Delsarte–Yudin and Cohn–Woo three-point bounds for 25 particles on the sphere S¹⁰ with the logarithmic repulsion −ln r

N = 25 classical particles lie on the unit sphere in ℝ¹¹, and r is the chord between two. The energy E sums −ln r over all 300 pairs, and E₀ is its minimum.

Bounds are rounded outwards (lower ones down, upper ones up). The percentages that pairs and triples leave or close come from the printed bounds.

With t = x·y = 1 − r²/2, a pair has f(t) = −½ ln(2 − 2t). The zonal polynomials of S¹⁰ are P₁ = t, P₂ = (11t² − 1)/10, P₃ = (13t³ − 3t)/10, P₄ = (65t⁴ − 26t² + 1)/40, … By the addition theorem, each structure factor S_k = 1 + (2/25) Σ_pairs P_k(t) is a sum of squares. For h = Σ c_k P_k,
E = 312.5 c₀ − 12.5 h(1) + Σ_pairs (f − h) + 12.5 Σ_(k≥1) c_k S_k,
so E₀ ≥ 312.5 c₀ − 12.5 h(1) if h ≤ f and c₁, c₂, … ≥ 0.

Where should h touch f? The uniform moments are ⟨t^j⟩ = 0, 1/11, 0, 3/143, … If S₁ to S_m vanished, a particle's 24 partners would have Σ t^j = 25⟨t^j⟩ − 1 = −1, 14/11, −1, −68/143, … up to j = m. Rule m, the Gauss or Radau quadrature for these sums, puts w partners at each root t of a polynomial. As f's derivatives are nonnegative, its Hermite interpolant there is an h ≤ f. Each has c_k ≥ 0, and proves E₀ ≥ 12.5 Σ w f. The last column is the rule's own 1 + Σ w P_(m+1)(t), which no real configuration can make negative. All entries are calculated from the unrounded t and w.
m | polynomial | t (w) | f(t) | lower bound | S_(m+1)
1 | 24t + 1 | −1/24 (24) | −0.3670 | −110.10 | −1.4
2 | (t + 1)(253t − 3) | −1 (1.27), 0.012 (22.73) | −0.6931, −0.3406 | −107.778 | −0.35
3 | 143t² + 110t − 3 | −0.796 (1.99), 0.026 (22.01) | −0.6392, −0.3332 | −107.563 | 2.1
At m = 4, the rule has a root outside (−1, 1). Rule 3 has S₅ = 0.78, S₆ = 0.94, S₇ = 0.94, S₈ = 1.1, S₉ = 1.1, and nothing negative up to k = 16, so by duality those degrees add nothing.

For an explicit h of degree 3, round the nodes to −0.8, −0.8, 0, 0 (doubled where h is tangent). Calculated unrounded and shown to 5 decimals, f's divided differences are
order 0: −0.64047, −0.64047, −0.34657, −0.34657
order 1: 0.27778, 0.36737, 0.5
order 2: 0.11199, 0.16579
order 3: 0.06726
h = −0.64047 + 0.27778(t + 0.8) + 0.11199(t + 0.8)² + 0.06726(t + 0.8)²t
= −0.34657 + 0.5t + 0.2196t² + 0.06726t³
= −0.32661 + 0.51552 P₁ + 0.19963 P₂ + 0.05174 P₃.
Here f − h = (t + 0.8)²t² f⁽⁴⁾(ξ)/24 ≥ 0, h(1) = 0.44028 and E₀ ≥ −107.57.

Could real particles follow rule 3? Call its shells A, B. The polynomials ℓ_a = Σ ℓ_ak P_k that are 1 on shell a and 0 on the others are 0.0321 − 1.2166 P₁, 0.9679 + 1.2166 P₁. Sums of their products would be uniform averages, so a pair in shell c, at t, would carry 25 Σ ℓ_ak ℓ_bk P_k(t)/n_k − ℓ_a(1)δ_bc − ℓ_b(1)δ_ac triangles with the other sides a and b, where n_k = 1, 11 counts harmonics. The table uses the unrounded t and ℓ.
ab on c | Gram determinant | count
AA on A | −1.906 | −0.282
AB on A | −0.233 | 1.268
BB on A | 0.365 | 20.745
AA on B | −0.233 | 0.114
AB on B | 0.365 | 1.872
BB on B | 0.998 | 19.141
The count is negative for AA on A. The count is positive, although a negative determinant forbids the triangle, for AB on A and AA on B. About one particle, each of its B partners would see others at azimuthal cosines −0.797 (×1.872), 0.026 (×19.141), so (from the unrounded values) their structure factors on S⁹ would start 0, 0, 0.07, 2.04, 0.83, 0.87.

For three distinct particles x, y, z let u = x·y, v = x·z, p = y·z − uv and q = (1 − u²)(1 − v²). The zonal polynomials of the azimuths about x become Q₀ = 1, Q₁ = p, Q₂ = (10p² − q)/9, Q₃ = (4p³ − pq)/3, Q₄ = (56p⁴ − 24p²q + q²)/33, Q₅ = (224p⁵ − 140p³q + 15pq²)/99, … Averaged over triples, M_k[i, j] = 23⟨u^i v^j Q_k⟩ + ⟨u^(i+j) (1 − u²)^k⟩ is positive semidefinite, by the same addition theorem, and the Gram determinant requires q ≥ p². A semidefinite program adds this up to total degree D, and interval arithmetic verifies its bound.
D | moments | nearest shells t (w) with w > 0.06, uncertified | lower bound | seconds
6 | 22 | −1 (0.5), −0.68 (1.6), 0.02 (21.6), 0.28 (0.3) | −107.5286 | 0.3
8 | 40 | −1 (0.2), −0.86 (1.2), −0.1 (7), 0.06 (15.4), 0.4 (0.2) | −107.4644 | 0.4
10 | 66 | −1 (0.6), −0.8 (0.7), −0.34 (0.5), −0.03 (17.1), 0.15 (5.1) | −107.4559 | 1.3
12 | 101 | …, −0.95 (0.2), −0.76 (0.5), −0.09 (8), 0.05 (13.6), 0.27 (1) | −107.4511 | 4.9
14 | 146 | …, −0.81 (0.9), −0.2 (0.6), −0.02 (14.8), 0.07 (6.3), 0.31 (0.9) | −107.4498 | 11
16 | 203 | −1 (0.5), −0.81 (1), −0.1 (1.3), 0.01 (20.1), 0.3 (1.1) | −107.4496 | 19
At D = 16 the partners aren't all resolved into sharp shells. Each t is a group's mean, and the rms spread about the means is 0.03.

The best of 1000 numerical descents has, numerically, 2 kinds of site (20 + 5). Its pairs lie at t = −1 (×10), −0.809 (×5), −1/9 (×90), 0 (×100), 1/9 (×90), 0.309 (×5), where f = −0.6931, −0.6430, −0.3993, −0.3466, −0.2877, −0.1618 (at the unrounded t). Its verified energy gives −107.4496 ≤ E₀ ≤ −107.4366. Random positions average −96.10, so the correlation energy (the amount that the upper bound saves) is 11.34. Pairs alone leave 1.1% of the correlation energy. Triples close 27.2% of that at D = 6, 78.0% at D = 8, 84.7% at D = 10, 88.5% at D = 12, 89.6% at D = 14 and 89.7% at D = 16, leaving 0.11%.

At D = 8 the gain over pairs (uncertified) falls to 66% without M₀, 28% without M₁ and 55% without M₂. It stays above 95% without any one of q ≥ p², M₃ and M₄. At D = 16, S₁ to S₅ are 0, 0.0043, 0.00078, 2.3, 0.33 in the relaxed optimum (where 0 means under 10⁻⁴) and 0, 0.0056, 0, 2.4, 0.13 in the trial. On the trial, the certificate's slack comes from M₂ (86%), penalized triangles (11%) and smaller terms (3%). No pair's slack can exceed the gap, so interval bounds on it show that a ground state has every r ≥ 0.33.